A correlation in the repulsive lattice gas on the square–hexagon–dodecagon lattice

The infinite square–hexagon–dodecagon lattice has sites A to L in each cell (x,y). The bonds are A–B, A–C, A–L(0,−1), B–D, B–K(1,−1), C–D, C–E, D–F, E–G, E–H, F–I, F–J, G–J(−1,0), G–K, H–I, H–K, I–L, J–L and their translates, where a bare letter means cell 0. Each site holds n = 0 or 1 particles. The Boltzmann weight has a factor (1/3)^(nᵢnⱼ) for each bond and (2/3)^nᵢ for each site. Bound ⟨nᵢnⱼ⟩ on sites B and D, averaged over the lattice's symmetries, in any periodic Gibbs state.

Bounds are rounded outwards (lower ones down, upper ones up), and the gaps between them come from the printed numbers.

Averaging over lattice symmetries keeps a state Gibbs. In a Gibbs state any finite set of free sites has Boltzmann probabilities given its boundary (the Dobrushin–Lanford–Ruelle equations), but the boundary's distribution is unknown. So any quantity's average lies between its least and greatest conditional mean, and terms that average to zero by symmetry may be added to it first. The tables give these conditional means, with one boundary state for each distinct row of means, and in each ⟨X⟩ is the wanted average.

Let site 0 = A be free, with the boundary 1 = B, 2 = C, 3 = L(0,−1). Take X = n₀n₂, Y = n₀, V = n₂ and W = (n₁ + n₂ + n₃)/3. By symmetry ⟨Y⟩ = ⟨V⟩ and ⟨Y⟩ = ⟨W⟩.
boundary | odds 0:1 | X | Y | V | W | X + (1/26)(Y − V) − (1/47)(Y − W) | X + (3/17)(Y − V) − (1/17)(Y − W)
000 | 3:2 | 0 | 2/5 | 0 | 0 | 21/3055 | 0.047
001 | 9:2 | 0 | 2/11 | 0 | 1/3 | 0.010 | 0.041
010 | 9:2 | 2/11 | 2/11 | 1 | 1/3 | 0.154 | 0.046
011 | 27:2 | 2/29 | 2/29 | 1 | 2/3 | 0.046 | −0.060
101 | 27:2 | 0 | 2/29 | 0 | 2/3 | 0.015 | 70/1479
111 | 81:2 | 2/83 | 2/83 | 1 | 1 | 0.007 | −0.091
X + (1/26)(Y − V) − (1/47)(Y − W) is least at 000, so ⟨X⟩ ≥ 21/3055. X + (3/17)(Y − V) − (1/17)(Y − W) is greatest at 101, so ⟨X⟩ ≤ 70/1479.

Let sites 0 = A and 1 = C be free, with the boundary 2 = B, 3 = L(0,−1), 4 = D, 5 = E. Take X = n₀n₁, Y = (n₀ + n₁)/2, V = (n₂ + n₃ + n₄ + n₅)/4 and W = n₂n₄. By symmetry ⟨Y⟩ = ⟨V⟩ and ⟨X⟩ = ⟨W⟩.
boundary | odds 00:01:10:11 | X | Y | V | W | X − (4/37)(Y − V) + (1/45)(X − W) | X − (1/17)(Y − V) + (1/59)(X − W)
0000 | 27:18:18:4 | 4/67 | 22/67 | 0 | 0 | 0.026 | 0.041
0001 | 81:18:54:4 | 4/157 | 40/157 | 1/4 | 0 | 0.0255 | 0.026
0011 | 243:18:162:4 | 4/427 | 94/427 | 1/2 | 0 | 0.040 | 0.026
0101 | 243:54:54:4 | 4/355 | 58/355 | 1/2 | 0 | 0.048 | 0.031
0111 | 729:54:162:4 | 4/949 | 112/949 | 3/4 | 0 | 0.073 | 0.0415
1010 | 243:54:54:4 | 4/355 | 58/355 | 1/2 | 1 | 0.026 | 0.014
1011 | 729:54:162:4 | 4/949 | 112/949 | 3/4 | 1 | 0.050 | 0.025
1111 | 2187:162:162:4 | 4/2515 | 0.066 | 1 | 1 | 0.080 | 0.040
X − (4/37)(Y − V) + (1/45)(X − W) is least at 0001, so ⟨X⟩ ≥ 0.0255. X − (1/17)(Y − V) + (1/59)(X − W) is greatest at 0111, so ⟨X⟩ ≤ 0.0415.

Using every such identity gives a linear program for the boundary states' probabilities. Each row below adds one set of free sites, which replaces any that it contains. Gaps are relative to |⟨nᵢnⱼ⟩|, which is 0.0312 at the last row's midpoint.
region added | unknowns | ⟨nᵢnⱼ⟩ ≥ | ⟨nᵢnⱼ⟩ ≤ | gap | time
each single site | 8 | 0.007 | 0.047 | 128% | <0.01 s
A, C | 10 | 0.0283 | 0.0379 | 31% | <0.01 s
A, B | 20 | 0.0283 | 0.0371 | 28% | <0.01 s
L(0,−1), A | 30 | 0.0285 | 0.0371 | 28% | 0.02 s
A, B, C | 26 | 0.0293 | 0.0348 | 18% | 0.02 s
A, C, E | 48 | 0.0297 | 0.0321 | 7.7% | 0.03 s
A, B, C, D | 39 | 0.0297 | 0.0321 | 7.7% | 0.02 s
A, B, C, D, E | 32 | 0.03064 | 0.03157 | 3.0% | 0.02 s
A, B, C, D, E, G | 64 | 0.03111 | 0.03134 | 0.74% | 0.04 s
A, B, C, D, E, G, H | 64 | 0.03111 | 0.03134 | 0.74% | 0.06 s

In row 10, the range is [0.0137, 0.0441] from one region and its own symmetries alone, [0.0309, 0.0315] with identities between single sites and [0.0311, 0.0314] with those between pairs. The largest shifts, in total variation, that each neighbour alone can cause in a site's distribution sum to as much as 3×12/55 ≈ 0.655, so Dobrushin's criterion proves the Gibbs state unique. With the weight (1/3)^(nᵢnⱼ) changed to w^(nᵢnⱼ), row 10 gives [0.0096, 0.0100] at w = 1/8, [0.0165, 0.0169] at w = 1/5, [0.0535, 0.0537] at w = 1/2 and [0.0816, 0.0817] at w = 2/3.